The π population of C8 in pentalene from density matrices under an energy cap

Pentalene, C₈H₆, has the SMILES C1=CC2=CC=CC2=C1, whose order numbers its heavy atoms. It is held planar, with these (y, z) in Å and their images under (y, z) → (−y, −z): C1 (−0.07, 2.17), C2 (−1.18, 1.40), C3 (−0.73, 0), C4 (−1.14, −1.30). Hydrogens lie on the outer bisectors, with C–H = 1.09 Å. Ĥ is the Coulomb Hamiltonian of 8 π electrons (46 more are frozen) in 8 orbitals: π₁² π₂² π₃² π₄² of Hartree–Fock (RHF) in cc-pVDZ, and the 4 virtual π combinations closest to the STO-3G space. Its rounded integrals define a finite-basis problem, not the continuum one. Energies are in mEh, with totals counted from E(RHF) = −306.369 Eh. The Fock levels are π₁ −526 (21% each on C3 and C7), π₂ −411 (25% each on C1 and C5), π₃ −328 (24% each on C4 and C8), π₄ −273 (19% each on C1 and C5), π₅ 106 (21% each on C4 and C8), π₆ 315 (25% each on C1 and C5), π₇ 404 and π₈ 419 (32% each on C3 and C7). Percentages are uncertified weights of orbitals on atoms and, below, of vectors in excitations i → a of the RHF determinant (only the largest are listed).

ψ is the lowest of 900 ¹Ag states (in C₂h), and A is the π population of C8, the number of electrons in its atomic orbital, averaged over its C₂h images. Operators are projected on these states. Atomic orbitals are the valence STO-3G functions, projected on the active orbitals and Löwdin-orthogonalized. Enclose ⟨A⟩ in ψ by semidefinite programs over the 580 elements of the one- and two-electron density matrices, given the electron number N, the spin S and an upper bound U on the energy. Bounds are rounded outwards. Widths are taken from the printed bounds; other table entries, intermediate steps and diagnostics use unrounded values.

The one-electron matrix of A has the rounded eigenvalues 0 (×6), 0.5 (×2). Filling the unrounded ones from either end with 4 pairs gives A₋ = 0 ≤ A ≤ A₊ = 2. Shell by shell, RHF gives 2×0.1160 (π₁) + 2×0.0661 (π₂) + 2×0.2399 (π₃) + 2×0.0461 (π₄) ≈ 0.936. Every state has ⟨O†O⟩ ≥ 0 for O ~ aa (D), a†a† (Q) and a†a (G), and ⟨O†O + OO†⟩ ≥ 0 for aaa (T1) and a†aa (T2). For O ~ a†a that keep its spin and spatial symmetry, the eigenstate ψ also obeys 12 Brillouin equations ⟨[Ĥ, O]⟩ = 0 (B) and, being the lowest, stability, ⟨[O†, [Ĥ, O]]⟩ ≥ 0 (St). So ⟨A⟩ lies between the extremes of A over all density matrices that pass these tests and have ⟨Ĥ⟩ ≤ U; no gap is needed. With U = −104.26, from full CI, verified dual solutions give these intervals, whose widths are in units of 0.0294, the distance from RHF's 0.9362 to the uncertified true 0.9656:
conditions | largest block | seconds | energy ≥ | ⟨A⟩ | width
D and occupations ≤ 2 | 20 | 1.0 | −2009 | [A₋, A₊] | 68
DQ | 20 | 1.3 | −643 | [0.47, 1.50] | 35
DQG | 32 | 2.9 | −120 | [0.81, 1.11] | 10
DQG + B | 32 | 2.6 | −120 | [0.913, 1.013] | 3.4
DQG + T1 + T2 | 256 | 120 | −104.71 | [0.940, 0.991] | 1.7
DQG + T1 + T2 + B | 256 | 100 | −104.71 | [0.959, 0.972] | 0.44

B removes 67% of the DQG width. It cannot raise the energy bound, since the relaxed set is closed under orbital rotations. T1 and T2 take the distance from that bound to U from 15.74 to 0.45, for which a square-root law predicts a width of 0.3×√(0.45/15.74) ≈ 0.051; it is 0.051. Keeping occupations between 0 and 2, DQG + B gives [0.88, 1.03] without D, [0.90, 1.03] without Q and [0.61, 1.37] without G.

On states of this N and S, with the squares O†O sorted by O's spin, the DQG certificates read, with rounded multipliers, A − 0.81 ⪰ 0.00486(U − Ĥ) + squares, whose mean in ψ includes 44% from singlet G, 21% from singlet D and 18% from triplet G; and 1.11 − A ⪰ 0.00476(U − Ĥ) + squares, whose mean in ψ includes 43% from singlet G, 18% from singlet D and 17% from triplet G. DQG's extreme one-electron density matrices (uncertified) differ most in:
element | of A | at the minimum | in ψ | at the maximum
π₄–π₅ | 0.099 | −0.139 | 0.062 | 0.171
π₃–π₆ | 0.144 | −0.107 | 0.030 | 0.083
π₁–π₅ | 0.157 | −0.107 | −0.003 | 0.068
π₃–π₈ | 0.161 | −0.044 | −0.001 | 0.085
The minimum has |⟨[Ĥ, O]⟩| = 120 for the rotation of π₃ into π₈, and a violated doublet T2 condition, led by a†(π₄) a(π₃) a(π₅). The maximum has |⟨[Ĥ, O]⟩| = 120 for the rotation of π₃ into π₈, and a violated doublet T2 condition, led by a†(π₆) a(π₈) a(π₄).

Looser caps give these intervals, beside the extremes over genuine states under the same cap:
cap U | all ¹Ag states (uncertified) | DQG | DQG + B | DQG + B + St
none | – | [A₋, A₊] | [0.03, 1.95] | [0.36, 1.60]
0 (RHF) | [0.58, 1.34] | [0.54, 1.37] | [0.80, 1.14] | [0.80, 1.14]
−94.5 (CISD) | [0.85, 1.08] | [0.77, 1.15] | [0.89, 1.03] | [0.89, 1.03]
−104.26 (full CI) | [0.9631, 0.9682] | [0.81, 1.11] | [0.913, 1.013] | [0.913, 1.013]

Under the RHF and CISD caps, DQG + B gives a narrower interval than perfect knowledge of which density matrices belong to states would. With no cap, B and St leave 62% of DQG's interval, and B alone 96%. The RHF value, 0.9362, is first excluded by DQG + T1 + T2, and DQG + T1 + T2 + B proves that correlation in this space raises ⟨A⟩ by 0.022 to 0.036.